NH₃⁹⁺ as an irregular planar cluster: a lower bound from the local energy of a combination of Slater functions

An electron moves around these fixed nuclei, with positions (x, y, z) in bohr:
  1: charge 7 at (0, 0, 0)
  2: charge 1 at (−0.23, −0.07, 0)
  3: charge 1 at (0.04, −0.29, 0)
  4: charge 1 at (0.23, −0.04, 0)
E is the ground-state energy. In atomic units, without the constant repulsion between the nuclei, H = −∇²/2 + V, where V is the sum over the nuclei of −(charge)/(distance from the nucleus). Write Δ for ∇².
A variational calculation with many Gaussians gives E ≈ −35.628 (computed). The task is to prove a lower bound without a basis set.

Terms that are alike share a coefficient, and are written as sums:
  Σ is over all the nuclei
  Σ_A is over nucleus 1
  Σ_C is over nucleus 3
  Σ_K is over the pair (1, 2), 0.24 apart
  Σ_L is over the pair (1, 4), 0.23 apart
  Σ_M is over the pair (1, 3), 0.29 apart
  Σ_N is over the pair (3, 4), 0.31 apart
  Σ_O is over the pair (2, 3), 0.35 apart
  Σ_U is over the triple (1, 2, 3)
Inside a sum, a, b and d are the electron's distances from the first, second and third nucleus. So |∇a| = 1 and Δa = 2/a, and c = ∇a·∇b is the cosine of the angle between the directions to the two nuclei. Also r² = x² + y² + z².

For a positive function P, which may have cusps but no kink across a surface, the local energy of φ = P is
  W = Hφ/φ = V − ΔP/(2P).
For any state ψ, integration by parts gives ⟨ψ|H − W|ψ⟩ = ∫|∇ψ − ψ∇φ/φ|²/2 ≥ 0, so E ≥ inf W (Barta's inequality). If P is a linear combination of fixed functions, W ≥ a given bound is one linear constraint on the coefficients for each point, so the best bound comes from linear programs, and needs no integrals. Only a few constraints are active. Adding a multiple of f to P changes W at the rate ((V − W)f − Δf/2)/P. The sum of these rates, weighted by the active constraints' Lagrange multipliers, is the rate at which the best bound starts to change, so it gives the coefficient's sign. The exception is an f that outgrows P far away, as a negative coefficient would then make P negative. Limits are for ε → 0⁺. Where W diverges, the constraint is that its leading coefficient is not negative, and the rates are those of that coefficient. The rates use the printed coefficients. Multipliers and optimized values are only computed. The multipliers add up to 1, apart from those where W diverges, and negligible ones are left out. “Proved” means that P > 0 and W ≥ the bound were verified for all configurations by interval arithmetic on boxes, with 1/r as a coordinate far away, and with each pole bounded through its coefficient. Proved bounds are rounded down, and the gaps and their percentages come from the bounds and E as printed.

Far away, W tends to −k²/2 if P falls off as exp(−kr), so the bound can only approach E if k ≤ √(−2E) ≈ 8.44. Start with equal orbitals on all the nuclei, P = Σ(exp(−7.9a)). At a nucleus, W has a pole with coefficient 7.9/P minus the charge. For one nucleus of each kind:
  nucleus 1: P ≈ 1.407, coefficient −1.385
  nucleus 2: P ≈ 1.240, coefficient 5.371
  nucleus 3: P ≈ 1.247, coefficient 5.335
  nucleus 4: P ≈ 1.268, coefficient 5.230
A negative pole leaves W unbounded below, so this gives no bound.

Each new term comes from a scan of simple ones, with exponents and constants sized from the variational calculation. Every candidate in turn is added, with all the coefficients roughly optimized, and is set aside if that fails or makes them very large. One of the rest is picked by how close its bound comes to the computed E, with a penalty for a long formula. The other candidates shown are sampled afterwards, favouring those that gain, but leaving out any that beat it or nearly tie. Pairs of the candidates shown are tried too, though some may be skipped. A pair is kept only if it looks clearly better than those tried that include the term picked and have no tiny coefficient. The search also tries dropping a term that it added earlier. These tries are reported only when they are adopted.

Round 1. About 190 candidates are tried for a term βf, including these:
  f = Σ_M(exp(−7.9a)/(0.5 + b)), Δf = Σ_M((−15.8/(a(0.5 + b)) + 62.41/(0.5 + b) − 2/(b(0.5 + b)²) + 15.8c/(0.5 + b)² + 2/(0.5 + b)³) exp(−7.9a)).
  f = Σ_M(exp(−6.32a − 1.58b)), Δf = Σ_M((−12.64/a − 3.16/b + 2.4964(17 + 8c)) exp(−6.32a − 1.58b)).
  f = Σ_A(exp(−7.9a)), Δf = Σ_A((62.41 − 15.8/a) exp(−7.9a)).
  f = Σ_L(exp(−7.5a − 7.5b)), Δf = Σ_L((−15/a − 15/b + 112.5(1 + c)) exp(−7.5a − 7.5b)).
  f = Σ_C(a³ exp(−7.9a)), Δf = Σ_C((12a − 63.2a² + 62.41a³) exp(−7.9a)). It outgrows P far away, so β ≥ 0.
With all the coefficients optimized again:
  f | best β | bound
  Σ_M(exp(−7.9a)/(0.5 + b)) | 9.6 | −42
  Σ_M(exp(−6.32a − 1.58b)) | no bound
  Σ_A(exp(−7.9a)) | 15 | −41
  Σ_L(exp(−7.5a − 7.5b)) | 26 | −83
  Σ_C(a³ exp(−7.9a)) | no bound
Keep Σ_A(exp(−7.9a)), so that P = Σ(exp(−7.9a)) + β Σ_A(exp(−7.9a)).
With β = 15, E ≥ −41.4 is proved, which leaves a gap of 5.8 to the computed E.
At the optimum, the active constraint is:
  (1) (0.05, −0.16, 0), 0.13 from nucleus 3: multiplier 1

Round 2. About 180 candidates are tried for a term γf, including these:
  f = y exp(−15√(0.03 + r²)), Δf = (225r²y/(0.03 + r²) + 15r²y/((0.03 + r²)√(0.03 + r²)) − 75y/√(0.03 + r²)) exp(−15√(0.03 + r²)).
  f = exp(−15√(0.1 + r²)), Δf = (225r²/(0.1 + r²) + 15r²/((0.1 + r²)√(0.1 + r²)) − 45/√(0.1 + r²)) exp(−15√(0.1 + r²)).
  f = Σ_U((a + b + d) exp(−2.7a − 2.7b − 2.7d)).
  f = Σ_K((a − b) exp(−7.9a)), Δf = Σ_K((2/a − 15.8(a − b)/a − 2/b + 15.8(c − 1) + 62.41(a − b)) exp(−7.9a)).
With all the coefficients optimized again:
  f | rate at (1) | best γ | bound
  y exp(−15√(0.03 + r²)) | −0.062 | −31 | −39.6
  exp(−15√(0.1 + r²)) | 0.017 | 150 | −39.0
  Σ_U((a + b + d) exp(−2.7a − 2.7b − 2.7d)) | 0.068 | no gain (meaning under about 1% of what is left to gain)
  Σ_K((a − b) exp(−7.9a)) | 0.044 | no gain
Keep exp(−15√(0.1 + r²)), so that P = Σ(exp(−7.9a)) + β Σ_A(exp(−7.9a)) + γ exp(−15√(0.1 + r²)).
With γ = 150 and β = 13, E ≥ −39.1 is proved, which leaves a gap of 3.5.

Round 3. So far k = 7.9. Try other values in P = Σ(exp(−ka)) + β Σ_A(exp(−ka)) + γ exp(−15√(0.1 + r²)), optimizing the coefficients for each:
  k = 6: set aside (meaning that the optimization failed, or made a coefficient far larger)
  k = 6.7: set aside
  k = 7.3: −40.2
  k = 7.9: −39.0
  k = 8.4: −40.5
So k stays at 7.9.

Round 4. About 180 candidates are tried for a term δf, including these:
  f = y exp(−15√(0.03 + r²)).
  f = Σ_K(a exp(−7.9b)), Δf = Σ_K((2/a − 15.8a/b + 62.41a − 15.8c) exp(−7.9b)). It outgrows P far away, so δ ≥ 0.
  f = Σ_M(exp(−3.95a − 3.95b)/(a + b)), Δf = Σ_M((−7.9/(a(a + b)) − 7.9/(b(a + b)) + 31.205(1 + c)/(a + b) − 2/(a(a + b)²) − 2/(b(a + b)²) + 15.8(1 + c)/(a + b)² + 4(1 + c)/(a + b)³) exp(−3.95a − 3.95b)).
  f = Σ_N(ab exp(−7.5a − 7.5b)), Δf = Σ_N((2a/b + 2b/a − 15a(2 + c) − 15b(2 + c) + 2c + 112.5ab(1 + c)) exp(−7.5a − 7.5b)).
  f = y exp(−15√(0.1 + r²)), Δf = (225r²y/(0.1 + r²) + 15r²y/((0.1 + r²)√(0.1 + r²)) − 75y/√(0.1 + r²)) exp(−15√(0.1 + r²)).
  f = Σ_M(exp(−1.58a − 6.32b)), Δf = Σ_M((−3.16/a − 12.64/b + 2.4964(17 + 8c)) exp(−1.58a − 6.32b)).
With all the coefficients optimized again:
  f | best δ | bound
  y exp(−15√(0.03 + r²)) | −37 | −38.0
  Σ_K(a exp(−7.9b)) | no gain
  Σ_M(exp(−3.95a − 3.95b)/(a + b)) | 0.10 | −38.4
  Σ_N(ab exp(−7.5a − 7.5b)) | 75 | −38.4
  y exp(−15√(0.1 + r²)) | −210 | −37.8
  Σ_M(exp(−1.58a − 6.32b)) | 0.60 | −38.6
Keep y exp(−15√(0.1 + r²)), so that P = Σ(exp(−7.9a)) + β Σ_A(exp(−7.9a)) + γ exp(−15√(0.1 + r²)) + δy exp(−15√(0.1 + r²)).
With δ = −200, γ = 120 and β = 11.7, E ≥ −37.9 is proved, which leaves a gap of 2.3.
At the optimum, the active constraints are:
  (1) (0.12, −0.04, 0), 0.11 from nucleus 4: multiplier 0.44
  (2) (0.02, −0.2, 0.35), 0.36 from nucleus 3: multiplier 0.39
  (3) (0.12, 0.3, 0), 0.32 from nucleus 1: multiplier 0.17

Round 5. About 180 candidates are tried for a term ηf, including these:
  f = Σ_L(ab exp(−10a − 10b)), Δf = Σ_L((2a/b + 2b/a − 20a(2 + c) − 20b(2 + c) + 2c + 200ab(1 + c)) exp(−10a − 10b)).
  f = Σ_L(exp(−6.32a − 1.58b)), Δf = Σ_L((−12.64/a − 3.16/b + 2.4964(17 + 8c)) exp(−6.32a − 1.58b)).
  f = Σ_O(exp(−3.95a − 7.9b)), Δf = Σ_O((−7.9/a − 15.8/b + 15.6025(5 + 4c)) exp(−3.95a − 7.9b)).
  f = Σ_N((a + b)² exp(−3.95a − 3.95b)), Δf = Σ_N((4(a + b)/a − 7.9(a + b)²/a + 4(a + b)/b − 7.9(a + b)²/b + 4(1 + c) − 31.6(1 + c)(a + b) + 31.205(1 + c)(a + b)²) exp(−3.95a − 3.95b)). It outgrows P far away, so η ≥ 0.
  f = Σ_L((b − a) exp(−7.9b)), Δf = Σ_L((−2/a + 2/b − 15.8(b − a)/b + 15.8(c − 1) + 62.41(b − a)) exp(−7.9b)).
With all the coefficients optimized again:
  f | rates at (1), (2), (3) | weighted sum | best η | bound
  Σ_L(ab exp(−10a − 10b)) | 0.014, −0.0029, −0.0032 | 0.0045 | 43 | −37.65
  Σ_L(exp(−6.32a − 1.58b)) | 1.2, 0.15, 0.30 | 0.64 | 0.41 | −37.58
  Σ_O(exp(−3.95a − 7.9b)) | −0.22, −0.21, −0.036 | −0.18 | −0.32 | −37.77
  Σ_N((a + b)² exp(−3.95a − 3.95b)) | −0.23, 0.85, 0.29 | 0.28 | 0.24 | −37.79
  Σ_L((b − a) exp(−7.9b)) | 0.98, 0.061, 0.11 | 0.47 | 1.7 | −37.53
Keep Σ_L((b − a) exp(−7.9b)), so that P = Σ(exp(−7.9a)) + β Σ_A(exp(−7.9a)) + γ exp(−15√(0.1 + r²)) + δy exp(−15√(0.1 + r²)) + η Σ_L((b − a) exp(−7.9b)).
With η = 1, δ = −200, γ = 100 and β = 12, E ≥ −37.59 is proved, which leaves a gap of 2.0.
At the optimum, the active constraints are:
  (1) (−0.12, −0.05, 0), 0.11 from nucleus 2: multiplier 0.41
  (2) (−0.08, −0.22, 0.32), 0.35 from nucleus 3: multiplier 0.4
  (3) (−0.07, 0.3, 0), 0.31 from nucleus 1: multiplier 0.19

Round 6. About 180 candidates are tried for a term ζf, including these:
  f = Σ_U(exp(−2.7a − 2.7b − 2.7d)).
  f = Σ_K((a² − b²) exp(−15a)), Δf = Σ_K((−90a + 30b²/a + 225a² − 225b² + 60bc) exp(−15a)).
  f = Σ_U((a + b + d) exp(−2.7a − 2.7b − 2.7d)).
  f = Σ_N((b − a) exp(−7.9b)), Δf = Σ_N((−2/a + 2/b − 15.8(b − a)/b + 15.8(c − 1) + 62.41(b − a)) exp(−7.9b)).
  f = Σ_N(exp(−1.58a − 6.32b)), Δf = Σ_N((−3.16/a − 12.64/b + 2.4964(17 + 8c)) exp(−1.58a − 6.32b)).
With all the coefficients optimized again:
  f | rates at (1), (2), (3) | weighted sum | best ζ | bound
  Σ_U(exp(−2.7a − 2.7b − 2.7d)) | 0.83, 0.48, −0.040 | 0.52 | 0.69 | −37.24
  Σ_K((a² − b²) exp(−15a)) | 0.17, 0.0066, 0.025 | 0.077 | 5.3 | −37.29
  Σ_U((a + b + d) exp(−2.7a − 2.7b − 2.7d)) | −0.31, 1.2, 0.29 | 0.41 | 0.40 | −37.43
  Σ_N((b − a) exp(−7.9b)) | 0.020, 0.069, 0.030 | 0.042 | no gain
  Σ_N(exp(−1.58a − 6.32b)) | −0.41, 0.043, −0.083 | −0.17 | no gain
Keep Σ_U(exp(−2.7a − 2.7b − 2.7d)), so that P = Σ(exp(−7.9a)) + β Σ_A(exp(−7.9a)) + γ exp(−15√(0.1 + r²)) + δy exp(−15√(0.1 + r²)) + η Σ_L((b − a) exp(−7.9b)) + ζ Σ_U(exp(−2.7a − 2.7b − 2.7d)).
With ζ = 0.7, η = 1.6, δ = −180, γ = 98 and β = 12.2, E ≥ −37.27 is proved, which leaves a gap of 1.6.

In all, P = Σ(exp(−7.9a)) + 12.2 Σ_A(exp(−7.9a)) + 98 exp(−15√(0.1 + r²)) − 180y exp(−15√(0.1 + r²)) + 1.6 Σ_L((b − a) exp(−7.9b)) + 0.7 Σ_U(exp(−2.7a − 2.7b − 2.7d))
gives E ≥ −37.27. The gap is 4.6% of the binding energy, −E.